Delsarte–Yudin and Cohn–Woo three-point bounds for 24 particles on the sphere S⁴ with the Gaussian core exp(−2r²)

N = 24 classical particles lie on the unit sphere in ℝ⁵, and r is the chord between two. The energy E sums exp(−2r²) over all 276 pairs, and E₀ is its minimum.

Bounds are rounded outwards (lower ones down, upper ones up). The percentages that pairs and triples leave or close come from the printed bounds, and shares of the slack are rounded so that they add up.

With t = x·y = 1 − r²/2, a pair has f(t) = exp(4t − 4). The zonal polynomials of S⁴ are P₁ = t, P₂ = (5t² − 1)/4, P₃ = (7t³ − 3t)/4, P₄ = (21t⁴ − 14t² + 1)/8, P₅ = (33t⁵ − 30t³ + 5t)/8, … By the addition theorem, each structure factor S_k = 1 + (1/12) Σ_pairs P_k(t) is a sum of squares. For h = Σ c_k P_k,
E = 288 c₀ − 12 h(1) + Σ_pairs (f − h) + 12 Σ_(k≥1) c_k S_k,
so E₀ ≥ 288 c₀ − 12 h(1) if h ≤ f and c₁, c₂, … ≥ 0.

Where should h touch f? The uniform moments are ⟨t^j⟩ = 0, 1/5, 0, 3/35, 0, … If S₁ to S_m vanished, a particle's 23 partners would have Σ t^j = 24⟨t^j⟩ − 1 = −1, 19/5, −1, 37/35, −1, … up to j = m. Rule m, the Gauss or Radau quadrature for these sums, puts w partners at each root t of a polynomial. As f's derivatives are nonnegative, its Hermite interpolant there is an h ≤ f. Each has c_k ≥ 0, and proves E₀ ≥ 12 Σ w f. The last column is the rule's own 1 + Σ w P_(m+1)(t), which no real configuration can make negative. All entries are calculated from the unrounded t and w.
m | polynomial | t (w) | f(t) | lower bound | S_(m+1)
1 | 23t + 1 | −1/23 (23) | 0.01539 | 4.24 | −4.7
2 | (t + 1)(55t − 7) | −1 (3.48), 0.127 (19.52) | 0.0003355, 0.03047 | 7.15 | −4.3
3 | 45t² + 10t − 7 | −0.521 (9.6), 0.299 (13.4) | 0.002280, 0.06048 | 9.986 | −0.64
4 | (t + 1)(49t² + 6t − 7) | −1 (0.53), −0.444 (10.05), 0.322 (12.42) | 0.0003355, 0.003100, 0.06632 | 10.259 | 1.4
At m = 5, 14t³ + 35t² + 4t − 5 has a root outside (−1, 1). Rule 4 has S₆ = 3.2, S₇ = −0.37, S₈ = 0.57, S₉ = 0.84, S₁₀ = 1.7. Imposing S_k ≥ 0 up to k = 18 gives 10.268.

For an explicit h of degree 4, round the nodes to −1, −0.4, −0.4, 0.3, 0.3 (doubled where h is tangent). Calculated unrounded and shown to 6 decimals, f's divided differences are
order 0: 0.000335, 0.003698, 0.003698, 0.06081, 0.06081
order 1: 0.005604, 0.014791, 0.081589, 0.24324
order 2: 0.015312, 0.095425, 0.230931
order 3: 0.061625, 0.19358
order 4: 0.101504
h = 0.000335 + 0.005604(t + 1) + 0.015312(t + 1)(t + 0.4) + 0.061625(t + 1)(t + 0.4)² + 0.101504(t + 1)(t + 0.4)²(t − 0.3)
= 0.017052 + 0.073209t + 0.168869t² + 0.21388t³ + 0.101504t⁴
= 0.059526 + 0.164872 P₁ + 0.18923 P₂ + 0.122217 P₃ + 0.038668 P₄.
Here f − h = (t + 1)(t + 0.4)²(t − 0.3)² f⁽⁵⁾(ξ)/120 ≥ 0, h(1) = 0.57451 and E₀ ≥ 10.24.

Could real particles follow rule 4? Call its shells A, B, C. The polynomials ℓ_a = Σ ℓ_ak P_k that are 1 on shell a and 0 on the others are 0.0778 + 0.1667 P₁ + 1.0889 P₂, 0.2858 − 1.5935 P₁ − 1.8793 P₂, 0.6364 + 1.4268 P₁ + 0.7904 P₂. Sums of their products would be uniform averages, so a pair in shell c, at t, would carry 24 Σ ℓ_ak ℓ_bk P_k(t)/n_k − ℓ_a(1)δ_bc − ℓ_b(1)δ_ac triangles with the other sides a and b, where n_k = 1, 5, 14 counts harmonics. The table uses the unrounded t and ℓ, and takes each triangle on one of its sides.
ab on c | Gram determinant | count
AA on A | −4 | −0.622
AB on A | −2.085 | 1.487
AC on A | −0.46 | −1.332
BB on A | −0.789 | −4.173
BC on A | −0.015 | 12.733
CC on A | −0.414 | 1.019
BB on B | 0.233 | 2.901
BC on B | 0.629 | 6.367
CC on B | 0.504 | 5.377
CC on C | 0.756 | 7.027
The count is negative for AA on A, AC on A and BB on A. The count is positive, although a negative determinant forbids the triangle, for AB on A, BC on A and CC on A.

For three distinct particles x, y, z let u = x·y, v = x·z, p = y·z − uv and q = (1 − u²)(1 − v²). The zonal polynomials of the azimuths about x become Q₀ = 1, Q₁ = p, Q₂ = (4p² − q)/3, Q₃ = 2p³ − pq, Q₄ = (16p⁴ − 12p²q + q²)/5, Q₅ = (16p⁵ − 16p³q + 3pq²)/3, … Averaged over triples, M_k[i, j] = 22⟨u^i v^j Q_k⟩ + ⟨u^(i+j) (1 − u²)^k⟩ is positive semidefinite, by the same addition theorem, and the Gram determinant requires q ≥ p². A semidefinite program adds this up to total degree D, and interval arithmetic verifies its bound.
D | moments | nearest shells t (w) with w > 0.06, uncertified | lower bound | seconds
8 | 40 | −1 (0.2), −0.87 (0.8), −0.43 (9.7), 0.32 (12.3) | 10.300 | 0.3
10 | 66 | −1 (0.1), −0.85 (0.9), −0.44 (9.1), −0.07 (1), 0.33 (11.8) | 10.336 | 0.3
12 | 101 | …, −0.71 (1.6), −0.49 (4.1), −0.31 (4.9), 0.22 (2.3), 0.35 (9.8) | 10.351 | 0.7
14 | 146 | …, −0.54 (3.2), −0.35 (6), 0.02 (0.6), 0.25 (3.3), 0.36 (8.6) | 10.361 | 2.2
16 | 203 | −1 (0.2), −0.64 (3.1), −0.36 (7.4), 0.24 (4.2), 0.36 (8.1) | 10.364 | 11
At D = 14 and 16 the partners aren't all resolved into sharp shells. Each t is a group's mean, and the rms spread about the means is 0.03 and 0.05.

The best of 1000 numerical descents has, numerically, 5 kinds of site (12 + 8 + 2 + 1 + 1), with t from −1 to 0.472. Its verified energy gives 10.364 ≤ E₀ ≤ 10.468. Random positions average 19.417, so the correlation energy (the amount that the upper bound saves) is 8.949. Pairs alone leave 2.2% of the correlation energy. Triples close 16.0% of that at D = 8, 34.0% at D = 10, 41.5% at D = 12, 46.5% at D = 14 and 48.0% at D = 16, leaving 1.2%.

At D = 10 the gain over pairs (uncertified) falls to 89% without M₀, 16% without M₁, 38% without M₂ and 24% without M₃. It stays above 95% without any one of q ≥ p², M₄ and M₅. At D = 16, S₁ to S₈ are 0, 0.0015, 0, 0.041, 1.7, 2.4, 0.40, 0.48 in the relaxed optimum (where 0 means under 10⁻⁴) and 1.2×10⁻⁶, 0.00088, 0.022, 0.056, 1.8, 1.9, 0.67, 0.64 in the trial. On the trial, the certificate's slack comes from M₃ (26%), penalized triangles (26%), M₁ (16%), M₂ (15%), M₀ (13%) and smaller terms (4%).